Replacing an exponential by a rational function for an exponential well in three dimensions

(a) A particle in three dimensions has H = −∇² + V with V = −12e^(−r) (ħ²/2m = 1). E₀ is its lowest energy with angular momentum ℓ = 1. Enclose E₀ using only rational arithmetic for the lower bound.
(b) As in (a), with V = −20e^(−r).
(c) As in (a), with V = −150e^(−r).

Bounds are rounded outwards (lower ones down, upper ones up). Gaps and percentages come from the rounded numbers as printed.

(a) Writing ψ = rYf(r), with Y a spherical harmonic, makes f a radial function in 5 dimensions, with ∇²f = f″ + 4f′/r and weight r⁴.

For real W(r), integrating ‖f′ + Wf‖² by parts gives H = A†A + U, with A = d/dr + W and U = V + div W − W², where div W = W′ + 4W/r (it is enough to treat f that vanish near r = 0). As A†A ≥ 0, E₀ ≥ inf U, and a number lies under U if the difference can be written with no negative term. Cutting the series of e^r makes the well deeper, so V may be replaced by a rational function under it.

With V ≥ −12/(1 + r) and W = 1,
  div W − W² = −(r − 4)/r
  r(r + 1)(U + 19/6) = 13r²/6 − 35r/6 + 4 = (13/6)(r − 35/26)² + 23/312 ≥ 0
so E₀ ≥ −19/6 > −3.167.

With V ≥ −12/(1 + r + r²/2) and W = 5/4,
  div W − W² = −5(5r − 16)/(16r)
  r(r² + 2r + 2)(U + 25/16) = 5r² − 14r + 10 = 5(r − 7/5)² + 1/5 ≥ 0
so E₀ ≥ −25/16 > −1.563.

With V ≥ −12/(1 + r + r²/2 + r³/6) and W = 9/8,
  div W − W² = −9(9r − 32)/(64r)
  r(r³ + 3r² + 6r + 6)(U + 4/3) = 13r⁴/192 + 301r³/64 + 445r²/32 − 1427r/32 + 27 = (r − 1)²(13r²/192 + 929r/192 + 1377/64) + 2(r − 13/8)² + 19r/192 + 13/64 ≥ 0
so E₀ ≥ −4/3 > −1.334.

Upper bound. With the true V, f = e^(−ar) has ⟨H⟩ = a² − 12(2a/(2a + 1))⁵, least near a = 1.27. For a = 4/3, E₀ ≤ 16/9 − 12(8/11)⁵ < −0.663.

So −1.334 ≤ E₀ ≤ −0.663, a gap of 40% of the kinetic energy (1.66). Numerically (uncertified) E₀ ≈ −0.6867. On the same scale the lower bounds −3.167, −1.563 and −1.334 miss it by 149%, 53% and 39%, and the upper by 1.4%.

(b) With V ≥ −20/(1 + r) and W = 2,
  div W − W² = −4(r − 2)/r
  r(r + 1)(U + 27/4) = 11r²/4 − 37r/4 + 8 = (11/4)(r − 37/22)² + 39/176 ≥ 0
so E₀ ≥ −27/4 = −6.75.

With V ≥ −20/(1 + r + r²/2) and W = 2,
  div W − W² = −4(r − 2)/r
  r(r² + 2r + 2)(U + 17/4) = r³/4 + 17r²/2 − 47r/2 + 16 = (r − 4/3)²(r/4 + 9) + r²/6 + r/18 ≥ 0
so E₀ ≥ −17/4 = −4.25.

With V ≥ −20/(1 + r + r²/2 + r³/6) and W = 5/3,
  div W − W² = −5(5r − 12)/(9r)
  r(r³ + 3r² + 6r + 6)(U + 11/3) = 8r⁴/9 + 28r³/3 + 76r²/3 − 224r/3 + 40 = (r − 1)²(8r²/9 + 100r/9 + 551/18) + (289/18)(r − 13/17)² ≥ 0
so E₀ ≥ −11/3 > −3.67.

Upper bound. With the true V, f = e^(−ar) has ⟨H⟩ = a² − 20(2a/(2a + 1))⁵, least near a = 1.78. For a = 5/3, E₀ ≤ 25/9 − 20(10/13)⁵ < −2.60.

So −3.67 ≤ E₀ ≤ −2.60, a gap of 33% of the kinetic energy (3.29). Numerically (uncertified) E₀ ≈ −2.715. On the same scale the lower bounds −6.75, −4.25 and −3.67 miss it by 123%, 47% and 29%, and the upper by 3.5%.

(c) With V ≥ −150/(1 + r) and W = (9r + 1)/(r + 1),
  div W − W² = −(81r³ − 18r² − 47r − 4)/(r(r + 1)²)
  r(r + 1)²(U + 325/4) = r³/4 + 61r²/2 − 87r/4 + 4 = (r − 1/3)²(r/4 + 83/3) + 3(r − 5/9)² ≥ 0
so E₀ ≥ −325/4 > −81.3.

With V ≥ −150/(1 + r + r²/2) and W = (55r + 1)/(2(r² + 2r + 2)),
  div W − W² = −(2695r³ − 774r² − 1111r − 16)/(4r(r² + 2r + 2)²)
  r(r² + 2r + 2)²(U + 289/4) = 289r⁵/4 + 289r⁴ − 1583r³/4 + 343r²/2 − 133r/4 + 4 = (r − 1/2)²[(4761/64)(r − 32/69)² + 289r³/4 + 17383r²/64] + 61r⁴/4 + 19r³/16 ≥ 0
so E₀ ≥ −289/4 > −72.3.

Upper bound. With the true V, f = e^(−ar) has ⟨H⟩ = a² − 150(2a/(2a + 1))⁵, least near a = 4.67. For a = 5, E₀ ≤ 25 − 150(10/11)⁵ < −68.1.

So −72.3 ≤ E₀ ≤ −68.1, a gap of 19% of the kinetic energy (21.8). Numerically (uncertified) E₀ ≈ −69.86. On the same scale the lower bounds −81.3 and −72.3 miss it by 52% and 11%, and the upper by 8.1%.